Two-sided bounds on the ionization energies of nitroxyl

Nitroxyl, HNO, lies in the yz plane, with z pointing from N to O and H on the +y side. It has N–H = 1.07 Å, N–O = 1.20 Å and ∠HNO = 109°. Ĥ is the Coulomb Hamiltonian of 12 electrons (4 more are frozen) in 9 orbitals: 3a′² 4a′² 5a′² 6a′² 1a″² 7a′² of Hartree–Fock (RHF) in cc-pVDZ, and the 3 virtual combinations closest to the STO-3G space. Its rounded integrals define a finite-basis problem, not the continuum one. Energies are in eV, with totals counted from E(RHF) = −129.799 Eh. The Fock levels are 3a′ −41.69 (59% on O), 4a′ −26.72 (48% on N), 5a′ −20.09 (54% on O), 6a′ −17.92 (54% on O), 1a″ −16.07 (57% on O), 7a′ −11.35 (49% on O), 2a″ 4.40 (57% on N), 8a′ 13.59 (57% on H) and 9a′ 20.64 (54% on N). Percentages are uncertified weights of orbitals on atoms and, below, of vectors in excitations i → a of the RHF determinant (only the largest are listed).

ψ is the lowest of 1316 ¹A′ states (in Cs). Bound the vertical ionization energies I₁ ≤ I₂ ≤ …, counted within each symmetry, to ²A′ and ²A″ states of HNO⁺ in the same orbitals, with trial spaces of up to n + 1 holes and n particles (1h, 2h1p, …) and sharp floors under higher levels. Bounds are rounded outwards. Widths are taken from the printed bounds; other table entries, intermediate steps and diagnostics use unrounded values.

As exceptions, the intervals for I + ε and comparisons between bounds come from the printed numbers. In the tables, the Ritz value θ₁ is an upper bound, and so is rounded up.

A converged Temple bound fixes ψ's energy at −3.5029. Counted from there, Ritz values θ_j are upper bounds on I_j. Let W be the Gram matrix of their residuals, with W₁₁ = σ₁². Let β_m be level m + 1, rounded down after an untimed diagonalization and proved by a Cholesky factorization, so that I_(m+1) ≥ β_m. If θ_m < β_m, the eigenvalues of the m×m matrix θ_j δ_jk − W_jk/√((β_m − θ_j)(β_m − θ_k)) are lower bounds on I₁ to I_m (Lehmann; Temple for m = 1).

²A′ has 3080 states, beginning with 89% 7a′ hole, 61% 6a′ hole, 70% 1a″ 7a′ → 2a″ and 65% 5a′ hole, and β₁ = 15.55, β₂ = 17.74 and β₃ = 18.63. The bare 7a′ hole has θ = 11.353 + 3.503, and 31% of its variance is from 2h1p terms; its largest part is 11% 1a″² 7a′ → 2a″². At 4h3p, θ₁ = 10.177, θ₂ = 15.639, W₁₁ = 8.465, W₂₂ = 6.902 and |W₁₂| = 1.044. Temple gives I₁ ≥ 10.177 − 8.465/(15.55 − 10.177) ≈ 8.60. For m = 2 the diagonal is 10.177 − 8.465/7.563 = 9.06 and 15.639 − 6.902/2.101 = 12.35, and the coupling 1.044/√(7.563×2.101) = 0.262, so I₁ ≥ 9.03 and I₂ ≥ 12.37.
space | size | ms | θ₁ | σ₁ | I₁ ≥ (m = 1) | I₁ ≥ (m = 2) | I₁ ≥ (m = 3) | I₂ without β₁
1h | 5 | 30 | 14.86 | 15.9 | −351 | – | – | ≤ 21.43
2h1p | 67 | 35 | 12.70 | 11.8 | −35.98 | – | – | ≤ 18.02
3h2p | 422 | 40 | 10.44 | 5.42 | 4.69 | −9.74 | −234 | [6.45, 16.17]
4h3p | 1322 | 300 | 10.18 | 2.91 | 8.60 | 9.03 | 9.16 | [12.56, 15.64]
5h4p | 2411 | 3000 | 10.093 | 0.831 | 9.965 | 10.002 | 10.011 | [15.17, 15.58]
6h5p | 2965 | 6400 | 10.0874 | 0.259 | 10.0751 | 10.0786 | 10.0795 | [15.544, 15.561]
At 5h4p, m = 3 is 1.6 times as tight as Temple. At 3h2p, m = 3 is 43 times looser than Temple.

²A″ has 2968 states, beginning with 87% 7a′² → 2a″, 89% 1a″ hole, 77% 6a′ 7a′ → 2a″ and 70% 6a′ 7a′ → 2a″, and β₁ = 16.44, β₂ = 17.68 and β₃ = 19.69. The bare 1a″ hole has θ = 16.071 + 3.503, and 19% of its variance is from 2h1p terms; its largest part is 8.3% 6a′ 1a″² → 2a″ 9a′. At 4h3p, Temple gives I₁ ≥ 12.458 − 3.084²/(16.44 − 12.458) ≈ 10.06.
space | size | ms | θ₁ | σ₁ | I₁ ≥ (m = 1) | I₁ ≥ (m = 2) | I₁ ≥ (m = 3) | I₂ without β₁
1h | 1 | 12 | 19.58 | 12.1 | – | – | – | –
2h1p | 47 | 37 | 15.38 | 12.6 | −133 | – | – | ≤ 18.50
3h2p | 382 | 41 | 13.64 | 8.94 | −14.81 | −6.10 | −115 | [5.54, 16.60]
4h3p | 1282 | 340 | 12.46 | 3.08 | 10.06 | 10.62 | 11.12 | [13.54, 16.50]
5h4p | 2335 | 3000 | 12.37 | 1.26 | 11.97 | 12.07 | 12.15 | [16.395, 16.444]
6h5p | 2873 | 5400 | 12.3560 | 0.265 | 12.3388 | 12.3428 | 12.3464 | [16.4333, 16.4427]
At 5h4p, m = 3 is 1.8 times as tight as Temple.

The best bounds, including those from β, compare with Koopmans' theorem (ε is the Fock level, as rounded) as follows, for the distinct tabulated levels enclosed to within 2 eV:
state | largest part | I | width/I | Koopmans' −ε | I + ε
1 ²A′ | 89% 7a′ hole | [10.0795, 10.0874] | 0.078% | 11.35 | [−1.2705, −1.2626]
1 ²A″ | 87% 7a′² → 2a″ | [12.3464, 12.3560] | 0.078% | – | –
2 ²A′ | 61% 6a′ hole | [15.55, 15.561] | 0.071% | 17.92 | [−2.370, −2.359]
2 ²A″ | 89% 1a″ hole | [16.44, 16.4427] | 0.016% | 16.07 | [0.3700, 0.3727]

So 2 ²A′ lies at least 0.8790 eV below 2 ²A″, against Koopmans' order.